Casimir inequalities for the spin-(1, ½, ½) Heisenberg diamond chain with bonds between its nodes

Each cell n ∈ ℤ has spins aₙ, bₙ and cₙ of lengths 1, ½ and ½ (ħ = 1), and

H = Σₙ [2 (aₙ·bₙ + aₙ·cₙ + bₙ·aₙ₊₁ + cₙ·aₙ₊₁ + aₙ·aₙ₊₁) + bₙ·cₙ].

Bound the ground-state energy per cell, e, in exact rationals by adding angular momenta.

Bounds and percentage ranges are rounded outwards (lower ends down, upper ends up), but a fraction's decimal after ≈ is rounded to the nearest. The gap and percentages come from the printed bounds.

Averaged over n, let x = ⟨aₙ·bₙ + aₙ·cₙ + bₙ·aₙ₊₁ + cₙ·aₙ₊₁⟩/4, y = ⟨bₙ·cₙ⟩ and z = ⟨aₙ·aₙ₊₁⟩, so that e = 8x + y + 2z. A block here is two groups of spins, with one coupling inside each and one between them. The pairs in a group of total length A add up to [A(A + 1) − Σs(s + 1)]/2, and groups of lengths A ≥ B have a scalar product in [−B(A + 1), AB]. A block's lowest level, averaged over its images under the lattice's symmetries, is a linear inequality on the means, and a linear program combines these.

Single bonds give x ≥ −1, y ≥ −3/4 and z ≥ −2, so e ≥ −8 − 3/4 − 4 = −51/4 = −12.75.

Blocks of three spins:
- With b₁ + c₁ of length 0 or 1, a₁·(b₁ + c₁) + 2 b₁·c₁ is at least 0 − 3/2 = −3/2 or −2 + 1/2 = −3/2, so x + y ≥ −3/4 (the last optimum had −7/4).
- (a₁ + b₁ + a₂)² ≥ 3/4 (spin ½ or more) puts its three pairs' sum at or above (3/4 − 2×2 − 3/4)/2, so 2x + z ≥ −2 (was −4).
- With a₁ + a₂ of length 0, 1 or 2, 4 b₁·(a₁ + a₂) + a₁·a₂ is at least 0 − 2 = −2, −4 − 1 = −5 or −6 + 1 = −5, so 8x + z ≥ −5 (was −10).
Then e = (x + y) + (3/2)(2x + z) + (1/2)(8x + z) ≥ −3/4 − 3 − 5/2 = −25/4 = −6.25. An optimal point is x = −1/2, y = −1/4, z = −1.

Blocks of four spins:
- With b₁ + c₁ + a₂ of length 0, 1 or 2, a₁·(b₁ + c₁ + a₂) + 2 (b₁·c₁ + b₁·a₂ + c₁·a₂) is at least 0 − 7/2 = −7/2, −2 − 3/2 = −7/2 or −3 + 5/2 = −1/2, so 6x + 2y + z ≥ −7/2 (was −9/2).
Then e = (1/2)(6x + 2y + z) + (7/6)(2x + z) + (1/3)(8x + z) ≥ −7/4 − 7/3 − 5/3 = −23/4 = −5.75. An optimal point is x = −1/2, y = 1/4, z = −1. Such blocks of five or six gain nothing in x, y and z alone.

Bring in the uncoupled p = ⟨bₙ·cₙ₊₁ + cₙ·bₙ₊₁⟩/2, q = ⟨bₙ·bₙ₊₁ + cₙ·cₙ₊₁⟩/2, r = ⟨aₙ·bₙ₊₁ + aₙ·cₙ₊₁ + bₙ·aₙ₊₂ + cₙ·aₙ₊₂⟩/4 and t = ⟨aₙ·aₙ₊₂⟩, which must cancel in the end:
- With a₁ + c₁ + a₂ of length ½, 3/2 or 5/2, 3 b₁·(a₁ + c₁ + a₂) + a₁·c₁ + a₁·a₂ + c₁·a₂ is at least −9/4 − 2 = −17/4, −15/4 − 1/2 = −17/4 or −21/4 + 2 = −13/4, so 8x + 3y + z ≥ −17/4.
- With a₁ + c₁ + b₂ + c₂ and b₁ + a₂ of lengths (½, ½), (½, 3/2), (3/2, ½), (3/2, 3/2), (5/2, ½) or (5/2, 3/2), 9 (b₁ + a₂)·(a₁ + c₁ + b₂ + c₂) + 3 (a₁·c₁ + a₁·b₂ + a₁·c₂ + c₁·b₂ + c₁·c₂ + b₂·c₂) + 19 b₁·a₂ is at least −31, −7, −31, −25, −28 or −31, so 58x + 12y + 9z + 12p + 12q + 6r ≥ −31.
- With a₁ + b₁ + c₁ + b₂ + a₃ of length ½, 3/2, 5/2 or 7/2, 5 a₂·(a₁ + b₁ + c₁ + b₂ + a₃) + 2 (a₁·b₁ + a₁·c₁ + a₁·b₂ + a₁·a₃ + b₁·c₁ + b₁·b₂ + b₁·a₃ + c₁·b₂ + c₁·a₃ + b₂·a₃) is at least −5 − 11/2 = −21/2, −25/2 − 5/2 = −15, −35/2 + 5/2 = −15 or −45/2 + 19/2 = −13, so 21x + 2y + 10z + 2p + 2q + 6r + 2t ≥ −15.
- With a₁ + c₁ + a₃ and b₁ + a₂ + b₂ of lengths (½, 0), (½, 1), (½, 2), (3/2, 0), (3/2, 1), (3/2, 2), (5/2, 0), (5/2, 1) or (5/2, 2), 10 (a₁ + c₁ + a₃)·(b₁ + a₂ + b₂) + 4 (a₁·c₁ + a₁·a₃ + c₁·a₃) + 19 (b₁·a₂ + b₁·b₂ + a₂·b₂) is at least −165/4, −129/4, 3/4, −141/4, −165/4, −93/4, −101/4, −165/4 or −153/4, so 72x + 10y + 20z + 10p + 19q + 24r + 4t ≥ −165/4.
- With a₁ + b₁ + a₃ and c₁ + a₂ + b₂ of lengths (½, 0), (½, 1), (½, 2), (3/2, 0), (3/2, 1), (3/2, 2), (5/2, 0), (5/2, 1) or (5/2, 2), 10 (a₁ + b₁ + a₃)·(c₁ + a₂ + b₂) + 4 (a₁·b₁ + a₁·a₃ + b₁·a₃) + 19 (c₁·a₂ + c₁·b₂ + a₂·b₂) is at least −165/4, −129/4, 3/4, −141/4, −165/4, −93/4, −101/4, −165/4 or −153/4, so 72x + 10y + 20z + 19p + 10q + 24r + 4t ≥ −165/4.
- With a₁ + b₁ + c₁ and b₂ + c₂ + a₃ of lengths (0, 0), (0, 1), (0, 2), (1, 0), (1, 1), (1, 2), (2, 0), (2, 1) or (2, 2), −3 (a₁ + b₁ + c₁)·(b₂ + c₂ + a₃) + a₁·b₁ + a₁·c₁ + b₁·c₁ + 3 (b₂·c₂ + b₂·a₃ + c₂·a₃) is at least −7, −4, 2, −6, −6, −3, −4, −7 or −7, so 8x + 4y − 6p − 6q − 12r − 3t ≥ −7.
Then e = (47/4029)(8x + 3y + z) + (8/1343)(58x + 12y + 9z + 12p + 12q + 6r) + (152/1343)(21x + 2y + 10z + 2p + 2q + 6r + 2t) + (16/1343)(72x + 10y + 20z + 10p + 19q + 24r + 4t) + (16/1343)(72x + 10y + 20z + 19p + 10q + 24r + 4t) + (144/1343)(8x + 4y − 6p − 6q − 12r − 3t) + (1315/4029)(8x + z) ≥ −47/948 − 248/1343 − 2280/1343 − 660/1343 − 660/1343 − 1008/1343 − 6575/4029 = −28457/5372 ≈ −5.2973.

All two-group blocks of up to six among seven consecutive spins (ordered a₁, b₁, c₁, a₂, …), with 9 unknowns, stay at −28457/5372. The uncoupled p, q, r and t were picked with hindsight, by trying subsets of the means in this program's certificate.

From above, take products of blocks in which two groups at full length are coupled to their least total spin. The projection theorem gives the moments, and a bond between blocks has their product. Periods of 1, 2 and 3 cells were searched.
- Single spins, repeated every two cells: point a₁, c₁, b₂ up and b₁, a₂, c₂ down. Then x = (−4×1/2 + 4×1/2)/8 = 0, y = −1/4 and z = −1, so e ≤ −9/4 = −2.25.
- Pairs, repeated every two cells: couple a₁ with b₁ to total spin ½, pointing up, so that ⟨a₁·b₁⟩ = −1, ⟨aᶻ₁⟩ = 2/3 and ⟨bᶻ₁⟩ = −1/6; likewise a₂ with c₁, pointing down; couple b₂ with c₂ to a singlet, so that ⟨b₂·c₂⟩ = −3/4. Then x = (−2×1 + 4×0 + 2×1/9)/8 = −2/9, y = (−1/36 − 3/4)/2 = −7/18 and z = −4/9, so e ≤ −55/18 ≈ −3.0556.
- Up to four spins, repeated every cell: couple c₁ + b₂ (spin 1) with a₂ to a singlet, so that, for example, ⟨c₁·a₂⟩ = −1. Then x = (−2×1 + 2×0)/4 = −1/2, y = 0 and z = 0, so e ≤ −4.

Numerically, locally translation-invariant density matrices on 9 spins certify e ≥ −4.473 (0.6 s for the best cluster tried), and a matrix-product state of bond dimension 32 certifies e ≤ −4.429 (2 s). The gap between the rational bounds −28457/5372 and −4 is 1.30, about 29% of |e| ≈ 4.429. By the numerical bounds, the rational lower bound's own error is 63 to 67% of that gap.

The matrix-product state has x = −0.5435, y = 0.2500, z = −0.1656, p = 0.0267, q = 0.0267, r = 0.1584 and t = −0.1413 (uncertified). Its excess over −28457/5372 is the sum of each inequality's slack times its multiplier:

inequality | slack | multiplier | product
8x + 3y + z ≥ −17/4 | 0.4864 | 47/4029 | 0.0057
58x + 12y + 9z + 12p + 12q + 6r ≥ −31 | 2.5778 | 8/1343 | 0.0154
21x + 2y + 10z + 2p + 2q + 6r + 2t ≥ −15 | 3.2051 | 152/1343 | 0.3628
72x + 10y + 20z + 10p + 19q + 24r + 4t ≥ −165/4 | 5.3167 | 16/1343 | 0.0633
72x + 10y + 20z + 19p + 10q + 24r + 4t ≥ −165/4 | 5.3167 | 16/1343 | 0.0633
8x + 4y − 6p − 6q − 12r − 3t ≥ −7 | 1.8547 | 144/1343 | 0.1989
8x + z ≥ −5 | 0.4864 | 1315/4029 | 0.1588

These products, from the rounded means, add up to 0.8682.

With coupling J on the x and z bonds, e = 4Jx + y + Jz. Keep to coupled pairs. Other blocks then matter too:
- a₂·(a₁ + a₃) ≥ −1×(2 + 1), so z ≥ −3/2.
- With b₁ + c₁ of length 0 or 1, (a₁ + a₂)·(b₁ + c₁) + 3 b₁·c₁ is at least 0 − 9/4 = −9/4 or −3 + 3/4 = −9/4, so 4x + 3y ≥ −9/4.

J | optimal x, y, z | e ≥
0 to 1/3 | 0, −3/4, −3/2 | −3/4 − (3/2)J
1/3 to 2/3 | −1/8, −7/12, −3/2 | −7/12 − 2J
2/3 to 1 | −1/4, −1/4, −3/2 | −1/4 − (5/2)J
1 to 4 | −1/2, 1/4, −1 | 1/4 − 3J